Lowest level of a polyomino of 17 squares with free and attractive walls

· A · B C D
E F G H I ·
J K L M N ·
O P · · Q ·

In the union of these 17 unit squares, a particle has the energy ∫|∇ψ|² + ∮αψ², so that ∂ψ/∂n + αψ = 0 on the boundary. Here α = −2 along the left of EJO and the right of A; and α = 0 (free, or Neumann) on every other wall. Bound the lowest eigenvalue λ, in the continuum. How does λ respond to a change of one wall?

Bounds are rounded outwards (lower ones down, upper ones up). Gaps come from the printed bounds.

A constant ψ gives λ ≤ (−2×4)/17 = −8/17. Along a straight run of squares, the energy per unit probability is at least the lowest level of an interval with the same length and end coefficients.

direction | runs | length | α at the ends | level ≥
along x | A | 1 | −2, 0 | −4.2657
along x | BCD | 3 | 0, 0 | 0
along x | EFGHI, JKLMN | 5 | −2, 0 | −4.0001
along x | OP | 2 | −2, 0 | −4.0054
along x | Q | 1 | 0, 0 | 0
along y | AFKP, CINQ | 4 | 0, 0 | 0
along y | BHM, EJO | 3 | 0, 0 | 0
along y | D | 1 | 0, 0 | 0
along y | GL | 2 | 0, 0 | 0

No square's two runs are cheaper than A's, so slicing gives λ ≥ −4.2657.

From above, try a piecewise bilinear ψ with these corner values:

 ·  0  1  0  0  0  0
17  1  0  0  0  0  0
17  2  0  0  0  0  ·
17  2  0  0  0  0  ·
17  2  0  ·  0  0  ·

Summed over A to Q, ∫|∇ψ|² = (4 + 0 + 0 + 0 + 1444 + 16 + 0 + 0 + 0 + 1350 + 24 + 0 + 0 + 0 + 1350 + 24 + 0)/6 = 702 and ∫ψ² = (10 + 0 + 0 + 0 + 3802 + 28 + 0 + 0 + 0 + 3924 + 48 + 0 + 0 + 0 + 3924 + 48 + 0)/36 = 982/3. The integral of ψ² is 2602/3 where α = −2. So λ ≤ −1549/491 ≤ −3.154.

Hersch's method gives each shared edge its own number p, and adds p∫ψ² over that edge to the energy on one side and −p∫ψ² on the other, which changes nothing in total. Each square then separates into intervals with these Robin coefficients at their ends (α at walls), and λ is at least the lowest square's level. The table gives each interval's two coefficients and its ground state, with rounded constants and coordinates measured within the square, and adds up the exact levels, each rounded down.

square | x ends: ground state | y ends: ground state | level ≥
A | (0, −2): cosh(2.07x) | (0.287, 0): cos(0.511(1−y)) | −4.2657 + 0.2615 = −4.0042
B | (0, 1.853): cos(1.05x) | (−2.212, 0): cosh(2.26(1−y)) | 1.1103 − 5.1105 = −4.0002
C | (−1.853, 1.929): sinh(1.85(1−x) + 1.9) | (−0.487, 0): cosh(0.760(1−y)) | −3.4267 − 0.5773 = −4.0040
D | (−1.929, 0): cosh(2.00(1−x)) | (0, 0): 1 | −4.0035
E | (−2, 1.919): cosh(2.00(1−x) + 1.9) | (0.002, 0): cos(0.0447(1−y)) | −4.0062 + 0.0019 = −4.0043
F | (−1.919, 2.022): sinh(1.92(1−x) + 1.8) | (−0.014, −0.287): cosh(0.574y − 0.024) | −3.6741 − 0.3294 = −4.0035
G | (−2.022, 2.319): sinh(2.02(1−x) + 1.3) | (0.067, 0): cos(0.256(1−y)) | −4.0684 + 0.0655 = −4.0029
H | (−2.319, 1.907): cosh(2.32(1−x) + 1.2) | (0.12, 2.212): sin(1.18(1−y) + 0.49) | −5.3982 + 1.3958 = −4.0024
I | (−1.907, 0): cosh(1.98(1−x)) | (−0.383, 0.487): sinh(0.282(1−y) + 0.66) | −3.9243 − 0.0798 = −4.0041
J | (−2, 1.983): cosh(2.00(1−x) + 2.7) | (0, −0.002): cosh(0.0447y) | −4.0013 − 0.0021 = −4.0034
K | (−1.983, 1.983): exp(−1.983x) | (−0.081, 0.014): cosh(0.264(1−y) + 0.053) | −3.9323 − 0.0697 = −4.0020
L | (−1.983, 1.976): cosh(1.98(1−x) + 3.2) | (0, −0.067): cosh(0.262y) | −3.9329 − 0.0686 = −4.0015
M | (−1.976, 2.333): sinh(1.97(1−x) + 1.2) | (0, −0.12): cosh(0.353y) | −3.8790 − 0.1250 = −4.0040
N | (−2.333, 0): cosh(2.37(1−x)) | (1.929, 0.383): sin(1.28y + 0.58) | −5.6351 + 1.6314 = −4.0037
O | (−2, 1.95): cosh(2.00(1−x) + 2.2) | (0, 0): 1 | −4.0038
P | (−1.95, 0): cosh(2.02(1−x)) | (0, 0.081): cos(0.281y) | −4.0800 + 0.0788 = −4.0012
Q | (0, 0): 1 | (0, −1.929): cosh(2.00y) | −4.0035

Hence λ ≥ −4.0043, set by E. Subdividing tightens this. Each row below uses the optimal p on its grid for the lower bound, and Rayleigh–Ritz with piecewise biquadratic functions for the upper one. Graded parts grow as 1:3:5:… from both ends.

parts per side | numbers p | functions | lower | upper | gap/(−upper) | time
1 | 22 | 93 | −4.0038 | −3.9318 | 1.8% | 6 ms
2 equal | 112 | 321 | −3.9973 | −3.9890 | 0.21% | 10 ms
4 graded | 496 | 1185 | −3.9956 | −3.9936 | 0.050% | 50 ms
8 graded | 2080 | 4545 | −3.99495 | −3.99463 | 0.0080% | 0.2 s
16 graded | 8512 | 17793 | −3.994784 | −3.994719 | 0.0016% | 0.8 s

With a single wall changed, the same two methods give these enclosures of λ, for seven of the 16 walls.

wall | α | lower | upper
left of EJO | −2 → 0 | −2.824 | −2.819
right of A | −2 → 0 | −3.993 | −3.992
bottom of Q | 0 → ∞ | −3.995 | −3.994
top of A | 0 → ∞ | −3.993 | −3.992
bottom of OP | 0 → ∞ | −3.715 | −3.714
right of P | 0 → ∞ | −3.992 | −3.990
left of B | 0 → ∞ | −3.995 | −3.994